Which solvable potential comes closest to the isochrone potential?

In the continuum in three dimensions, H = −½∇² + V(r) (ħ = 1, unit mass), with V(r) = −20/(1 + √(1 + r²)). With n radial nodes, bound the levels (n = 1, ℓ = 2), (n = 0, ℓ = 4), (n = 3, ℓ = 0) and (n = 2, ℓ = 3) by pointwise comparison with solvable potentials. Errors, in brackets, are relative to the binding energy.

Bounds are rounded outwards (lower ones down, upper ones up). Errors and the gap come from the printed numbers.

Let U be V plus the centrifugal term. If U − W ≥ c everywhere, min–max puts each level above c plus W's level, and U − W ≤ c puts it below. Each c is proved in interval arithmetic, for rounded parameters. Only some of the forms tried are listed. On each side the last is the best, leaving aside any that barely improves on a simpler one. Errors are measured from the middle of the node count's interval.

For n = 1, ℓ = 2, U = −20/(1 + √(1 + r²)) + 3/r², and a validated node count gives −3.6639 < E < −3.6638.
- The Coulomb form, W = ½[s(s − 1)/r² − b/r], has the level ½[−b²/(2n + 2s)²]. With s = 3 and b = 14.8: W = 3/r² − 7.4/r and U − W ≥ −2.491, tightest at r ≈ 2.2. Adding ½[−(14.8/8)²] ≈ −1.711 gives E ≥ −4.21 (15%).
- The Pöschl–Teller form, W = ½[α²s(s − 1)/sinh²(αr) − α²b(b + 1) sech²(αr)], has the level ½[−α²(b − s − 2n)²] if b > s + 2n. With α = 0.39, s = 2.73 and b = 7.88: W = 0.359176545/sinh²(0.39r) − 5.32155312 sech²(0.39r) and U − W ≥ −2.9496, tightest at r ≈ 1.1 and 3.4. Adding ½[−(0.39·3.15)²] ≈ −0.7546 gives E ≥ −3.705 (1.1%).
- From below, the search found no gain from moving s away from 3 in the Coulomb form.
- Pöschl–Teller, with α = 0.22, s = 3 and b = 16.7: W = 0.1452/sinh²(0.22r) − 7.153278 sech²(0.22r) and U − W ≤ 0.014, tightest at r ≈ 2.8 and ∞. Adding ½[−(0.22·11.7)²] ≈ −3.313 gives E ≤ −3.29 (10%).
- Kratzer, with s = 5.85 and b = 35.9: W = 14.18625/r² − 17.95/r and U − W ≤ 0, tightest at r ≈ 2.0 and ∞. Adding ½[−(35.9/13.7)²] ≈ −3.433 gives E ≤ −3.43 (6.4%).
- The trigonometric Rosen–Morse form, W = ½[s(s − 1)α²/sin²(αr) − bα cot(αr)], has the level ½[−b²/(2n + 2s)² + α²(n + s)²] inside a wall at π/α. With α = 0.25, s = 4.32 and b = 20.1: W = 0.4482/sin²(0.25r) − 2.5125 cot(0.25r) and U − W ≤ −2.7277, tightest at r ≈ 3.6. Adding ½[1.33² − (20.1/10.64)²] ≈ −0.8999 gives E ≤ −3.627 (1.0%).
The gap is 2.1%. This is how far the two best curves lie from U:
r | 0.84 | 1.4 | 3.1 | 4 | 4.9
probability inside r | 2% | 15% | 49% | 86% | 98%
Pöschl–Teller, below | 0.0876 | 0.0410 | 0.0086 | 0.0259 | 0.1550
trigonometric Rosen–Morse, above | 0.2198 | 0.0223 | 0.0081 | 0.0084 | 0.0813

For n = 0, ℓ = 4, U = −20/(1 + √(1 + r²)) + 10/r², and a validated node count gives −3.32653 < E < −3.32652.
- Coulomb, with s = 5 and b = 18.4: W = 10/r² − 9.2/r and U − W ≥ −1.749, tightest at r ≈ 2.7. Adding ½[−(18.4/10)²] ≈ −1.693 gives E ≥ −3.45 (3.7%).
- Pöschl–Teller, with α = 0.32, s = 4.35 and b = 8.51: W = 0.746112/sinh²(0.32r) − 4.14362112 sech²(0.32r) and U − W ≥ −2.4512, tightest at r ≈ 2.0 and 3.6. Adding ½[−(0.32·4.16)²] ≈ −0.8860 gives E ≥ −3.338 (0.34%).
- Pöschl–Teller, with α = 0.21, s = 5 and b = 17.1: W = 0.441/sinh²(0.21r) − 6.8246955 sech²(0.21r) and U − W ≤ 0.031, tightest at r ≈ 3.0. Adding ½[−(0.21·12.1)²] ≈ −3.228 gives E ≤ −3.19 (4.1%).
- Kratzer, with s = 7.3 and b = 37.5: W = 22.995/r² − 18.75/r and U − W ≤ 0.0064, tightest at r ≈ 2.6. Adding ½[−(37.5/14.6)²] ≈ −3.2986 gives E ≤ −3.292 (1.0%).
- Trigonometric Rosen–Morse, with α = 0.16, s = 6.36 and b = 26.8: W = 0.43634688/sin²(0.16r) − 2.144 cot(0.16r) and U − W ≤ −1.62028, tightest at r ≈ 2.0 and 3.5. Adding ½[1.0176² − (26.8/12.72)²] ≈ −1.70180 gives E ≤ −3.3220 (0.14%).

For n = 3, ℓ = 0, U = −20/(1 + √(1 + r²)), and a validated node count gives −2.959 < E < −2.958.
- Coulomb, with s = 1 and b = 14.9: W = −7.45/r and U − W ≥ −2.468, tightest at r ≈ 2.2. Adding ½[−(14.9/8)²] ≈ −1.734 gives E ≥ −4.21 (42%).
- Pöschl–Teller, with α = 0.38, s = 0.93 and b = 9.26: W = −0.00470022/sinh²(0.38r) − 6.85954872 sech²(0.38r) and U − W ≥ −2.725, tightest at r ≈ 0.41 and 4.4. Adding ½[−(0.38·2.33)²] ≈ −0.392 gives E ≥ −3.12 (5.5%).
- Kratzer, with s = 5.39 and b = 36.5: W = 11.83105/r² − 18.25/r and U − W ≤ 0, tightest at r ≈ 2.2 and ∞. Adding ½[−(36.5/16.78)²] ≈ −2.366 gives E ≤ −2.36 (20%).
- Pöschl–Teller, with α = 0.17, s = 1 and b = 19.9: W = −6.0098995 sech²(0.17r) and U − W ≤ 0.008, tightest at r ≈ 3.8 and ∞. Adding ½[−(0.17·12.9)²] ≈ −2.405 gives E ≤ −2.39 (19%).
- Trigonometric Rosen–Morse, with α = 0.25, s = 2.75 and b = 15.8: W = 0.150390625/sin²(0.25r) − 1.975 cot(0.25r) and U − W ≤ −2.789, tightest at r ≈ 0.71 and 5.1. Adding ½[1.4375² − (15.8/11.5)²] ≈ 0.0894 gives E ≤ −2.69 (9.1%).

For n = 2, ℓ = 3, U = −20/(1 + √(1 + r²)) + 6/r², and a validated node count gives −2.4424 < E < −2.4423.
- Coulomb, with s = 4 and b = 21.3: W = 6/r² − 10.65/r and U − W ≥ −1.27, tightest at r ≈ 3.4. Adding ½[−(21.3/12)²] ≈ −1.575 gives E ≥ −2.85 (17%).
- Pöschl–Teller, with α = 0.28, s = 3.37 and b = 10.6: W = 0.31308648/sinh²(0.28r) − 4.820032 sech²(0.28r) and U − W ≥ −2.0901, tightest at r ≈ 5.4. Adding ½[−(0.28·3.23)²] ≈ −0.4090 gives E ≥ −2.500 (2.4%).
- Pöschl–Teller, with α = 0.15, s = 4 and b = 21.4: W = 0.135/sinh²(0.15r) − 5.3928 sech²(0.15r) and U − W ≤ 0.003, tightest at r ≈ 4.5 and ∞. Adding ½[−(0.15·13.4)²] ≈ −2.020 gives E ≤ −2.01 (18%).
- Kratzer, with s = 6.76 and b = 37.8: W = 19.4688/r² − 18.9/r and U − W ≤ 0, tightest at r ≈ 2.9 and ∞. Adding ½[−(37.8/17.52)²] ≈ −2.327 gives E ≤ −2.32 (5.0%).
- Trigonometric Rosen–Morse, with α = 0.13, s = 5.56 and b = 26.9: W = 0.21423792/sin²(0.13r) − 1.7485 cot(0.13r) and U − W ≤ −1.321, tightest at r ≈ 1.5 and 5.6. Adding ½[0.9828² − (26.9/15.12)²] ≈ −1.0997 gives E ≤ −2.420 (0.92%).

By these comparisons, the step from (n = 1, ℓ = 2) up to (n = 0, ℓ = 4) is between 0.289 and 0.383, which proves their order.